Energy bounds for the spin-½ XX–Ising chain with copper-mean bonds

An infinite chain has spins Sₙ of length ½ (ħ = 1). A bond of type A adds SˣₙSˣₙ₊₁ + SʸₙSʸₙ₊₁ to H, and one of type B adds 0.5 SᶻₙSᶻₙ₊₁. The letters are those of the infinite word that A → ABB, B → A generates. Bound the ground-state energy per site, e.

Bounds are rounded outwards (lower ones down, upper ones up). Gaps come from the printed bounds.

The word begins ABBAAABBABBABBAAABBAAABB. The letter counts transform by [[1, 1], [2, 0]], with leading eigenvalue 2, so A and B have frequencies 1/2 and 1/2. Counting longer words in the substituted ones gives theirs likewise. Share each term equally among the windows of three spins that hold it. H is the sum of the windows' operators, so e is at least the mean of their lowest levels.

bonds | frequency | operator | lowest level
AA | 1/4 | 0.5 (Sˣ₁Sˣ₂ + Sʸ₁Sʸ₂) + 0.5 (Sˣ₂Sˣ₃ + Sʸ₂Sʸ₃) | −√2/4 ≈ −0.3536
AB | 1/4 | 0.5 (Sˣ₁Sˣ₂ + Sʸ₁Sʸ₂) + 0.25 Sᶻ₂Sᶻ₃ | −√17/16 ≈ −0.2577
BA | 1/4 | 0.25 Sᶻ₁Sᶻ₂ + 0.5 (Sˣ₂Sˣ₃ + Sʸ₂Sʸ₃) | −√17/16 ≈ −0.2577
BB | 1/4 | 0.25 Sᶻ₁Sᶻ₂ + 0.25 Sᶻ₂Sᶻ₃ | −0.125

So e ≥ −0.2485.

On four spins equal shares give −0.2418. Shares may depend on the word, if they still add up along the chain. These optimized and rounded ones do better:

bonds | frequency | operator | lowest level
AAA | 1/8 | 0.25 (Sˣ₁Sˣ₂ + Sʸ₁Sʸ₂) + 0.5 (Sˣ₂Sˣ₃ + Sʸ₂Sʸ₃) + 0.25 (Sˣ₃Sˣ₄ + Sʸ₃Sʸ₄) | −√2/4 ≈ −0.3536
AAB | 1/8 | 0.25 (Sˣ₁Sˣ₂ + Sʸ₁Sʸ₂) + 0.75 (Sˣ₂Sˣ₃ + Sʸ₂Sʸ₃) + 0.5 Sᶻ₃Sᶻ₄ | −0.4298
ABB | 1/4 | 0 | 0
BAA | 1/8 | 0.5 Sᶻ₁Sᶻ₂ + 0.75 (Sˣ₂Sˣ₃ + Sʸ₂Sʸ₃) + 0.25 (Sˣ₃Sˣ₄ + Sʸ₃Sʸ₄) | −0.4298
BAB | 1/8 | 0.5 Sᶻ₁Sᶻ₂ + Sˣ₂Sˣ₃ + Sʸ₂Sʸ₃ + 0.5 Sᶻ₃Sᶻ₄ | −√5/4 ≈ −0.5590
BBA | 1/4 | 0 | 0

So e ≥ −0.2216.

On five spins equal shares give −0.2350. These optimized and rounded ones do better:

bonds | frequency | operator | lowest level
AAAB | 1/8 | 0.25 (Sˣ₁Sˣ₂ + Sʸ₁Sʸ₂) + 0.5 (Sˣ₂Sˣ₃ + Sʸ₂Sʸ₃) + 0.75 (Sˣ₃Sˣ₄ + Sʸ₃Sʸ₄) + 0.5 Sᶻ₄Sᶻ₅ | −0.5864
AABB | 1/8 | 0 | 0
ABBA | 1/4 | 0 | 0
BAAA | 1/8 | 0.5 Sᶻ₁Sᶻ₂ + 0.75 (Sˣ₂Sˣ₃ + Sʸ₂Sʸ₃) + 0.5 (Sˣ₃Sˣ₄ + Sʸ₃Sʸ₄) + 0.25 (Sˣ₄Sˣ₅ + Sʸ₄Sʸ₅) | −0.5864
BABB | 1/8 | 0.25 Sᶻ₁Sᶻ₂ + 0.5 (Sˣ₂Sˣ₃ + Sʸ₂Sʸ₃) + 0.25 Sᶻ₃Sᶻ₄ | −√5/8 ≈ −0.2795
BBAA | 1/8 | 0 | 0
BBAB | 1/8 | 0.25 Sᶻ₂Sᶻ₃ + 0.5 (Sˣ₃Sˣ₄ + Sʸ₃Sʸ₄) + 0.25 Sᶻ₄Sᶻ₅ | −√5/8 ≈ −0.2795

So e ≥ −0.2165.

From above, cut the chain into blocks in symmetrized ground states, so that cut bonds average to zero. For example, open blocks have ground energies −0.500 for A, −0.125 for B, −1.118 for AAA, −0.782 for AAB, −0.640 for ABB and −0.559 for BAB. Optimized cuts give e ≤ −0.187 for blocks of up to 2 spins, −0.20689 for 4, −0.2102 for 6, −0.2113 for 8, −0.2121 for 10, −0.2130 for 12 and −0.2134 for 14. With up to six, the main blocks are BAAAB (38% of the spins), AAA (25%) and ABBAB (19%). After 10 substitutions A and B become blocks of 1365 and 683 spins that tile the chain with the frequencies of A and B. On them, matrix-product states of bond dimension 16 have energies of at most −295.15369 and −147.57684, so the mean energy over the mean length gives e ≤ −0.216177.

In the optimized lower bounds below, each window may pass to the next any operator on their common spins, which can beat the shares printed above. A gap is the distance to −0.216177, as a fraction of |e| ≈ 0.216177.

spins | words | equal shares | gap | optimized | gap | time
3 | 4 | −0.2485 | 15% | −0.2485 | 15% | 0.08 s
4 | 6 | −0.2418 | 12% | −0.2202 | 1.9% | 0.2 s
5 | 7 | −0.2350 | 8.7% | −0.216267 | 0.042% | 0.3 s
6 | 8 | −0.232 | 7.3% | −0.216267 | 0.042% | 0.7 s
7 | 10 | −0.229 | 5.9% | −0.216267 | 0.042% | 7 s

Hence −0.216267 ≤ e ≤ −0.216177. The lower bound comes from the optimized windows of five spins in this table, by a separate certificate that is not printed.